Weighted clusters for a compass-type model on the J₁–J₂ kagome lattice, K = (1, 0.6, 0.2)

Spins 1/2 with Pauli matrices σ = (X, Y, Z) sit on the infinite J₁–J₂ kagome lattice. Its 2D cell has three sites (A1 to A3), and A2(0,−1) is A2 shifted by (0,−1) cells. Each cell's twelve bonds form three symmetry classes:
class 1, K₁ = 1: x-bonds A1–A2, A1–A3, A2–A3 (first neighbours, making triangles)
class 2, K₂ = 0.6: y-bonds A1–A2(0,−1), A1–A3(1,−1), A2–A3(1,0) (first neighbours, making triangles)
class 3, K₃ = 0.2: x-bonds A1–A2(−1,0), A1–A2(1,−1), A1–A3(1,0), A1–A3(0,−1), A2–A3(0,1), A2–A3(1,−1) (second neighbours, making separate nets)
H = Σ K σᵞᵢσᵞⱼ counts each bond once. Here γ is the bond's own axis. Bound the ground-state energy per site, e.

Bounds are rounded outwards (lower ones down, upper ones up). Unless stated otherwise, gaps and percentages come from the printed numbers.

Let k₁, k₂, k₃ be the means of ⟨σᵞσᵞ⟩ over each class. Then e = k₁ + 0.6 k₂ + 0.4 k₃. A site's half of its bonds splits by axis into anticommuting sums, with norms (1.4, 0.6) at A1. Their squares add, so e ≥ −√(1.4² + 0.6²) ≥ −1.5232.

Any state bounds e from above. These repeat a unit along the given cell vectors, perhaps with commuting or disjoint gates on top, so that interval arithmetic can evaluate them on the infinite lattice.
optimized unit | repeated by | e ≤
twelve unentangled spins | (2,−2) (1,1) | −0.5464
twelve spins with 48 commuting gates exp(−iθSᶻSᶻ), one a bond, in local axes | (2,−2) (1,1) | −0.5846
one 12-site cluster | (2,−2) (1,1) | −0.5803
one 12-site cluster joined by three 4-site gates | (2,−2) (1,1) | −0.5978

For Anderson's cluster bound, spread one cell's total couplings, 3 for k₁, 1.8 for k₂ and 1.2 for k₃, over the matching terms in a cluster, to make an operator W. Averaged over its symmetry copies, ⟨W⟩ = 3e in the ground state, so e ≥ λ/3 for its lowest eigenvalue λ. The weights can be tuned, and other terms added with weights that cancel over equivalent places, since neither changes that average. These are six of 50 clusters tried with tuned weights, each the best trade-off of bound and simplicity in its size range, except IV, picked as a weaker contrast:
I, A1 with four of its eight neighbours: A1, A2(0,−1), A3(1,−1), A2, A3
II, A1 with four of its eight neighbours and two further sites: A1, A2(0,−1), A3(1,−1), A2, A3, A1(1,0), A1(−1,0)
III, a class-1 triangle with six of its twelve neighbours: A1, A2, A3, A1(−1,1), A3(1,−1), A2(−1,0), A2(0,−1), A1(−1,0), A3(0,−1)
IV, a class-3 triangle with six of its 15 neighbours: A1, A2(−1,0), A3(0,−1), A3, A1(−1,0), A2(0,−1), A1(−1,1), A2(−1,−1), A3(1,−1)
V, a square with seven of its 16 neighbours: A1, A3, A1(−1,0), A3(0,−1), A2(−1,−1), A2(−1,0), A2(0,−1), A1(0,−1), A3(−1,0), A1(−1,1), A3(1,−1)
VI, a square with nine of its 16 neighbours: A1, A3, A1(−1,0), A3(0,−1), A2(−1,−1), A2(−1,0), A2(0,−1), A1(0,−1), A3(−1,0), A1(−1,1), A3(1,−1), A1(−1,−1), A3(−1,−1)

The table has certified lower bounds on e, with the number of free weights in brackets. The gap is from a row's best bound to the best trial state's energy, relative to that energy's magnitude, 0.5978.
cluster | sites | bonds by class | equal weights | tuned weights | added pair terms | added four-site terms | gap | seconds
I | 5 | 3+3+2 | −0.8542 | −0.8361 (2) | −0.7818 (6) | none free | 31% | <0.1
II | 7 | 3+3+6 | −0.6667 | −0.6667 (4) | −0.6667 (12) | none free | 12% | 0.1
III | 9 | 5+7+8 | −0.9059 | −0.6496 (8) | −0.6441 (36) | not run | 7.7% | 0.6
IV | 9 | 3+9+6 | −1.1883 | −1.1759 (1) | −1.1757 (3) | none free | 97% | 0.2
V | 11 | 7+9+10 | −0.7650 | −0.6370 (11) | −0.6312 (60) | not run | 5.6% | 6
VI | 13 | 10+9+12 | −0.7651 | −0.6353 (14) | −0.6279 (84)* | not run | 5.0% | 94
A * marks a search that stopped early. On VI, tuned weights close 78% of the gap from −0.7651 and added pair terms 4.4%. The 7 sites of II beat the 9 of IV by 0.509.

Number the sites of V from 1 to 11. Each row's terms share its weight evenly.
for | terms | equal weight | mean in a ground state of that W | tuned weight
k₁ | 1–2 | 3/7 | −0.928 | 0.03
k₁ | 3–6, 4–7 | 6/7 | −0.132 | 1.016
k₁ | 3–9, 4–8 | 6/7 | −0.910 | 0.993
k₁ | 6–9, 7–8 | 6/7 | 0.062 | 0.961
k₂ | 1–7, 2–6 | 0.4 | −0.234 | 0.38
k₂ | 1–11, 2–10 | 0.4 | −0.045 | 0.267
k₂ | 3–4 | 0.2 | −0.131 | 0.338
k₂ | 3–5, 4–5 | 0.4 | −0.269 | 0.518
k₂ | 6–10, 7–11 | 0.4 | −0.481 | 0.297
k₃ | 1–4, 2–3 | 0.24 | −0.070 | 0.383
k₃ | 1–6, 2–7 | 0.24 | −0.791 | 0.396
k₃ | 3–7, 4–6 | 0.24 | −0.018 | 0.38
k₃ | 5–8, 5–9 | 0.24 | −0.862 | 0.037
k₃ | 8–11, 9–10 | 0.24 | −0.840 | 0.004
Equal weights let k₁ be −0.928 on 1–2 but 0.062 on the equivalent 6–9. Tuning gives these two terms the weights 0.030 and 0.48, and both means become −0.329 in a mixture of the tuned W's lowest states. With these rounded weights, interval Cholesky factorization proves W ≥ −1.9115, so e ≥ −0.6372. The table's −0.6370 comes from a separate certificate, with the weights tuned to seven decimals.

That optimum still tells apart operators that the lattice makes equivalent. Added terms equalize the sets (a), (b) and (c) in turn, each the best of up to four tried, using nine of the 49 further free weights.
set | added terms | mean just before its turn | weight
(a) | X₁X₈, X₂X₉ | 0.421 | 0.055
(a) | X₂X₁₁, X₁X₁₀ | 0.040 | −0.036
(a) | X₃X₈, X₄X₉ | 0.278 | 0.014
(a) | X₃X₁₀, X₄X₁₁ | 0.190 | −0.013
(a) | X₅X₆, X₅X₇ | 0.159 | −0.02
(b) | X₁X₇, X₂X₆ | 0.171 | 0.039
(b) | X₁X₁₁, X₂X₁₀ | 0.0002 | −0.021
(b) | X₃X₄ | 0.233 | 0.009
(b) | X₃X₅, X₄X₅ | 0.077 | −0.011
(b) | X₇X₁₁, X₆X₁₀ | −0.088 | −0.016
(c) | X₁X₃, X₂X₄ | 0.281 | −0.023
(c) | X₆X₇ | 0.364 | 0.023
The 14 earlier weights are now 0.024, 1.045, 0.999, 0.932, 0.328, 0.24, 0.386, 0.578, 0.268, 0.419, 0.344, 0.392, 0.043, 0.002. With this rounding, W ≥ −1.8954, so e ≥ −0.6318, a gain of 0.0054. With unrounded weights, the three steps bring 46.5%, 47.4% and 6.1% of the gain. The table's −0.6312 comes from a separate certificate, with all 60 free weights tuned to seven decimals.

The best lower bound is the table's entry for VI with added pair terms, whose certificate isn't printed. So −0.6279 ≤ e ≤ −0.5978, which is 0.0514 to 0.0815 below the unentangled state's −0.5464. Diagonalizing 12 sites with periods (2,0) (0,2) gives an uncertified −0.6101.
uncertified mean | optimum of cluster VI | best trial state | difference × coefficient in e
k₁ | −0.3266 | −0.3186 | 0.0080
k₂ | −0.2932 | −0.2671 | 0.0157
k₃ | −0.3130 | −0.2977 | 0.0061
The last column adds up to 0.0298, which differs from cluster VI's gap of 0.0301 as its optimum's means are only approximate.

Retuning cluster V, without added terms, at other values of K₂ gives these bounds, beside its uncertified means:
K₂ | e ≥ | k₁ | k₂ | k₃
0 | −0.4667 | −0.33 | −0.003 | −0.33
0.2 | −0.5203 | −0.33 | −0.28 | −0.33
0.4 | −0.5775 | −0.33 | −0.29 | −0.32
0.8 | −0.6980 | −0.33 | −0.31 | −0.31
1 | −0.7601 | −0.32 | −0.31 | −0.31
1.4 | −0.8865 | −0.32 | −0.32 | −0.30
Used as a trial state at another K₂, the original ground state has energy e + (k₂)(K₂ − 0.6), which can't be below that row's bound. Since e ≤ −0.5978, K₂ = 1.4 gives k₂ ≥ (−0.8865 + 0.5978)/0.8 ≥ −0.361 and K₂ = 0 gives k₂ ≤ (−0.4667 + 0.5978)/(−0.6) ≤ −0.218.